Ground-state conditions on ⟨X⟩ for the transverse-field Ising ferromagnet on the square-hexagon-dodecagon lattice with the diameters of its hexagons, J = (−1, −0.6, −0.3, −0.4), h = 0.6

Spins 1/2 with Pauli matrices X, Y, Z sit on the infinite square-hexagon-dodecagon lattice with the diameters of its hexagons. Its 2D cell has twelve sites (A1 to A12), and A8(0,1) is A8 shifted by (0,1) cells. Each cell's 24 bonds form four symmetry classes:
class 1, J₁ = −1: A1–A12, A2–A7, A3–A11, A4–A5, A6–A10, A8–A9 (making dimers)
class 2, J₂ = −0.6: A1–A8(0,1), A2–A4, A3–A6(1,0), A5–A7, A9–A12(0,−1), A10–A11(−1,0) (making dimers)
class 3, J₃ = −0.3: A1–A2, A3–A7, A4–A10, A5–A9, A6–A8, A11–A12 (making dimers)
class 4, J₄ = −0.4: A1–A3, A2–A11, A4–A8, A5–A6, A7–A12, A9–A10 (diameters, making dimers)
H = Σ J ZᵢZⱼ − h Σ Xᵢ counts each bond once, with h = 0.6. Bound x, the mean of ⟨X⟩ over the sites, from both sides, for every periodic state that has the least energy per site, e.

Bounds and ranges are rounded outwards (lower ends down, upper ends up). Widths and percentages come from the printed numbers.

Let z₁, z₂, z₃, z₄ be the means of ⟨ZZ⟩ over each class and x that of ⟨X⟩ over the sites. Then e = −0.5 z₁ − 0.3 z₂ − 0.15 z₃ − 0.2 z₄ − 0.6 x. A ground state is stationary, ⟨[H, O]⟩ = 0 for any local O. It is also stable, ⟨P†[H, P]⟩ ≥ 0, as no local operator P can lower its energy (Bratteli–Kishimoto–Robinson). Both conditions are linear in the state, so they survive averaging over symmetries.

Call A1 site 0 and its neighbours A12, A8(0,1), A2, A3 sites 1 to 4. Then
  [H, Z₀]/2i = 0.6 Y₀
  [H, Y₀]/2i = −0.6 Z₀ + X₀Z₁ + 0.6 X₀Z₂ + 0.3 X₀Z₃ + 0.4 X₀Z₄
For P = aZ₀ + ibY₀, stability reads a²(0.6 x) + 2ab(0.6) + b²(0.6 x + z₁ + 0.6 z₂ + 0.3 z₃ + 0.4 z₄) ≥ 0 for all real a and b. So x > 0 and, since |⟨ZZ⟩| ≤ 1, the determinant gives 0.6 x² + 2.3 x ≥ 0.6. That alone proves x ≥ 0.245.
Stationarity of Y₀Z₁, with equivalent strings merged, is
  x + 0.6 ⟨Y₀Y₁⟩ − 0.6 z₁ + 0.6 ⟨X₀Z₁Z₂⟩ + 0.3 ⟨X₀Z₁Z₃⟩ + 0.4 ⟨X₀Z₁Z₄⟩ = 0.

Any state bounds e from above. These repeat a unit along the given cell vectors, perhaps with commuting or disjoint gates on top, so that interval arithmetic can evaluate them on the infinite lattice.
optimized unit | repeated by | e ≤
twelve unentangled spins | (1,0) (0,1) | −1.2282
twelve spins with 24 commuting gates exp(−iθSᶻSᶻ), one a bond, in local axes | (1,0) (0,1) | −1.2288
one 12-site cluster | (1,0) (0,1) | −1.2288
one 12-site cluster joined by two 4-site gates | (1,0) (0,1) | −1.2289

The matrix ⟨P†Q⟩ over any list of operators is positive semidefinite in every state. A ground state averaged over symmetries keeps its energy, so entries can be equated under translations and 12 point operations, and many vanish or coincide by spin symmetries and time reversal. Optimizing over the remaining entries, or moments, is a semidefinite program, whose dual certificate is verified in interval arithmetic. The list is centred on A1, with 1 included, and reach is the sum of an operator's sites' distances from the centre, in bonds. This positivity uses X, Y, Z to reach 2 (36); H's own bond strings to reach 3 (16); other Pauli strings on bonds to reach 1 (32); products of spins two steps apart to reach 2 (117). Stability uses X, Y, Z to reach 1 (15); bond strings to reach 1 (36). The equations come from those short products O of two listed operators whose commutator needs no new moment. Each row minimizes and maximizes x, and also e where no trial energy is assumed.
row | constraints | moments | equations | x | width, of the possible 2 | e | seconds for x
1 | positivity, and e at most the unentangled state's | 1303 | 0 | 0.234 to 0.303 | 3.5% | ≥ −1.2295 | 2
2 | positivity, and e at most the best trial state's | 1303 | 0 | 0.246 to 0.291 | 2.3% | ≥ −1.2295 | 2
3 | positivity and stationarity, with no trial state | 1303 | 47 | −0.676 to 0.676 | 68% | −1.2293 to 1.2293 | 2
4 | row 3, and stability for P on one site | 1303 | 47 | 0.260 to 0.676 | 21% | −1.2293 to −0.6476 | 2
5 | row 3, and stability for sums of one-site operators | 1303 | 47 | 0.261 to 0.671 | 21% | −1.2293 to −0.7164 | 1
6 | row 5, with bond strings in those sums | 1303 | 47 | 0.265 to 0.617 | 18% | −1.2293 to −0.8680 | 2
7 | row 6 without stationarity | 1303 | 0 | 0.265 to 0.652 | 19% | −1.2294 to −0.8353 | 2
8 | row 6, and e at most the best trial state's | 1303 | 47 | 0.265 to 0.272 | 0.35% | ≥ −1.2293 | 3
9 | row 8 with longer lists | 3459 | 203 | 0.265 to 0.269 | 0.20% | ≥ −1.2291 | 32

Row 9 takes X, Y, Z to reach 3 (66); three-spin products to reach 2 (162) for positivity and X, Y, Z to reach 2 (36) for stability. The trial energy alone (row 2) leaves a window of 0.045, stability and stationarity alone (row 6) leave 0.352, and together (row 8) they leave 0.007. With no wavefunction at all, the conditions prove e ≤ −0.8680, which is weaker than even the unentangled state.

The rows' certificates aren't printed. Row 9 gives the best lower bound on e, and a trial state the best upper one. So −1.2291 ≤ e ≤ −1.2289. Quantum Monte Carlo on 768 sites at temperature 1/10 gives an uncertified −1.2297 ± 0.0003, which is 0.0006 below the lower bound, but within twice its error of it.
The result is 0.265 ≤ x ≤ 0.269, from row 9. The unentangled state has 0.261, which is ruled out, and the best trial state has 0.265. Row 8 also bounds other symmetry-averaged means:
mean | proved range
z₁ | 0.928 to 0.932
z₂ | 0.926 to 0.930
z₃ | 0.924 to 0.930
ZZ on A1–A9(0,1) (2 steps apart) | 0.924 to 0.929
ZZ on A1–A7 (2 steps apart) | 0.924 to 0.929
ZZ on A1–A5 (3 steps apart) | 0.923 to 0.930

At other fields, row 6 needs no trial state to give:
h | x | e | width of e's range, relative to its lower end
0.2 | 0.087 to 0.288 | −1.1588 to −0.5751 | 50%
0.4 | 0.175 to 0.484 | −1.1850 to −0.7211 | 39%
0.8 | 0.358 to 0.710 | −1.2926 to −1.0297 | 20%
1 | 0.455 to 0.778 | −1.3763 to −1.1981 | 13%
1.4 | 0.664 to 0.871 | −1.6122 to −1.5497 | 3.9%